Temple's bound for He₂H₆⁹⁺ as a piece of the diamond lattice

Nuclei 1–8, of charges 1, 1, 2, 1, 1, 2, 1, 1, are fixed at (0,0,3), (0,2,1), (1,1,2), (2,0,1), (3,1,0), (4,2,1), (5,1,2) and (5,3,0), in units of 1.2/√3. An electron in ℝ³, at distances r₁, …, r₈ from them, has H = −½Δ − 1/r₁ − 1/r₂ − 2/r₃ − 1/r₄ − 1/r₅ − 2/r₆ − 1/r₇ − 1/r₈ in atomic units. We enclose its ground energy E from a trial function's mean ⟨H⟩ and variance σ².

Bounds are rounded outwards (lower ones down, upper ones up), and gaps come from the printed numbers. Each basis's ⟨H⟩ and Eckart's numerator are rounded up, and ρ and Eckart's denominator down.

The point group C₂ makes the sites within {1,8}, {2,7}, {3,6} and {4,5} equivalent. The distances, which the sums use unrounded, are
site | to 1 | to 2 | to 3 | to 4 | to 5 | to 6 | to 7 | to 8 | others' charge/distance, summed | ⟨H⟩ in its 1s orbital
1 | 0 | 1.96 | 1.2 | 1.96 | 3.02 | 3.39 | 3.6 | 4.54 | 4.11 | −4.21
2 | 1.96 | 0 | 1.2 | 1.96 | 2.30 | 2.77 | 3.6 | 3.6 | 4.40 | −4.48
3 | 1.2 | 1.2 | 0 | 1.2 | 1.96 | 2.30 | 2.77 | 3.39 | 4.54 | −6.46
4 | 1.96 | 1.96 | 1.2 | 0 | 1.2 | 1.96 | 2.30 | 3.02 | 5.31 | −5.17

The ground state has no node, so the group leaves it unchanged, and all trial functions below are invariant too. If ρ is at most the next level of that symmetry, then ⟨(H−E)(H−ρ)⟩ ≥ 0, so E ≥ ⟨H⟩ − σ²/(ρ − ⟨H⟩) once ⟨H⟩ < ρ. Birman–Schwinger with N Sturmian shells on each of the 8 sites and a bounded tail certifies these floors under the first three such levels:
N | lowest | second | third | time
2 | −11.0 | −8.27 | −8.11 | 50 ms
4 | −7.44 | −5.65 | −4.90 | 70 ms
6 | −6.90 | −5.25 | −4.47 | 0.3 s
8 | −6.79 | −5.16 | −4.41 | 2.6 s
9 | −6.767 | −5.144 | −4.399 | 2.7 s
So take ρ = −5.15.

As a first trial function u, add up
−e^(−0.4rᵢ²) + e^(−3rᵢ²) for i = 1,8;
−e^(−0.4rᵢ²) + e^(−3rᵢ²) for i = 2,7;
3e^(−0.4rᵢ²) + 10e^(−3rᵢ²) for i = 3,6;
3e^(−3rᵢ²) for i = 4,5.
With T = −½Δ and V = T − H, normalized u has ⟨T⟩ = 1.90, ⟨V⟩ = 8.39, ‖Tu‖² = 10.86, 2⟨Tu,Vu⟩ = 44.58 and ⟨V²⟩ = 81.69. So ⟨H⟩ is in [−6.49, −6.48] and σ² = ‖Hu‖² − ⟨H⟩² ≈ 10.86 − 44.58 + 81.69 − 42.06, from unrounded integrals, is at most 5.92, which gives E ≥ −6.49 − 5.92/1.33 ≥ −11.0.

Now give each site Gaussians with exponents 0.08×2.5ʲ, j = 0–31 for s, 1–10 for p, 1–6 for d and 2–4 for f, and keep their combinations of that symmetry; the interval integrals take 27 s. Temple uses the Ritz vector, and Lehmann's bound is Temple's maximized over the basis, which grows in j or in angular momentum, whichever gives the smaller σ². The split is the percentage of σ² within 0.06 of a site, from 0.06 to 0.6, and beyond 0.6 (uncertified).
basis | size | ⟨H⟩ | σ² ≤ | split | Temple | Lehmann | its gap/(−E)
s, j≤3 | 16 | −6.482 | 3.93 | 35/53/12 | −9.44 | −8.51 | 30%
s, j≤6 | 28 | −6.669 | 3.05 | 80/15/5 | −8.68 | −7.84 | 17%
s, j≤10 | 44 | −6.675 | 0.782 | 73/9/18 | −7.19 | −7.13 | 6.8%
s, j≤15 | 64 | −6.675 | 0.266 | 23/25/52 | −6.85 | −6.82 | 2.2%
sp, j≤15 | 184 | −6.7229 | 0.0772 | 75/7/18 | −6.772 | −6.766 | 0.64%
sp, j≤20 | 204 | −6.7229 | 0.0253 | 24/22/54 | −6.739 | −6.737 | 0.21%
spd, j≤20 | 324 | −6.72481 | 0.00663 | 88/5/7 | −6.7291 | −6.7289 | 0.061%
spd, j≤25 | 344 | −6.724814 | 0.00143 | 45/22/33 | −6.72573 | −6.72564 | 0.012%
spdf, j≤25 | 428 | −6.724849 | 0.000709 | 86/7/7 | −6.72530 | −6.72528 | 0.0064%
spdf, j≤31 | 452 | −6.7248490 | 0.000155 | 33/33/34 | −6.724948 | −6.724931 | 0.0012%
In the last row Temple's bound is 0.000155/1.57 ≈ 9.9×10⁻⁵ under ⟨H⟩, and beats the Sturmian floor −6.767.

Raising the top exponent from 7.3×10⁶ to 7.1×10⁸ divides σ² by 4.6 and lifts Temple's bound by 0.0034, while the unrounded ⟨H⟩ moves by less than 10⁻⁹. A missing cusp costs variance in proportion to (charge × ψ)² at the site. The best ψ has |ψ| = 0.10 at {1,8}, |ψ| = 0.14 at {2,7}, |ψ| = 1.0 at {3,6} and |ψ| = 0.32 at {4,5}, which, counting every site, predicts shares of <1%, <1%, 97% and 2%; within 0.06 of the sites, the row spd, j≤20 has <1%, 1%, 97% and 2%. In the row s, j≤6, Lehmann's vector cuts Temple's error, measured from −6.7248490, 1.8-fold although only 79% of it is the wanted state; 14% is the last row's second Ritz state, at −5.11.

Leaving out some of the 452 functions moves the two unrounded bounds as follows:
left out | ⟨H⟩ rises by | Lehmann falls by
j>10 | 2.7×10⁻⁵ | 0.15
exponents up to 0.2 | 2.9×10⁻⁷ | 2.3×10⁻⁶
p | 0.0011 | 0.0093
d | 0.00044 | 0.0032
f | 3.5×10⁻⁵ | 0.00036
those on {1,8} | 0.00067 | 0.0057
those on {2,7} | 0.0011 | 0.012
those on {3,6} | 0.15 | 0.19
those on {4,5} | 0.0065 | 0.012

The second level's floor from N = 2, −8.27, is under E itself and can't serve as ρ. With ρ = −5.65 from N = 4, Temple's last gap would be 0.00014 in place of 9.9×10⁻⁵. Ignoring symmetry, ρ couldn't exceed the first excited level, about −6.414 (uncertified), which would widen the gap at least 5.0-fold. Lehmann's method with two levels under ρ = −4.4 gives E ≥ −6.724905. Its floor for the second level of this symmetry, with the second Ritz value, puts that level in [−5.11278, −5.11262], which is [1.61206, 1.61229] above E. By Eckart's inequality, at most (⟨H⟩ − E)/(ρ − E) ≤ 5.6×10⁻⁵/1.57 ≤ 3.6×10⁻⁵ of the last Ritz vector's squared norm lies outside the true state. Altogether −6.724905 ≤ E ≤ −6.724849.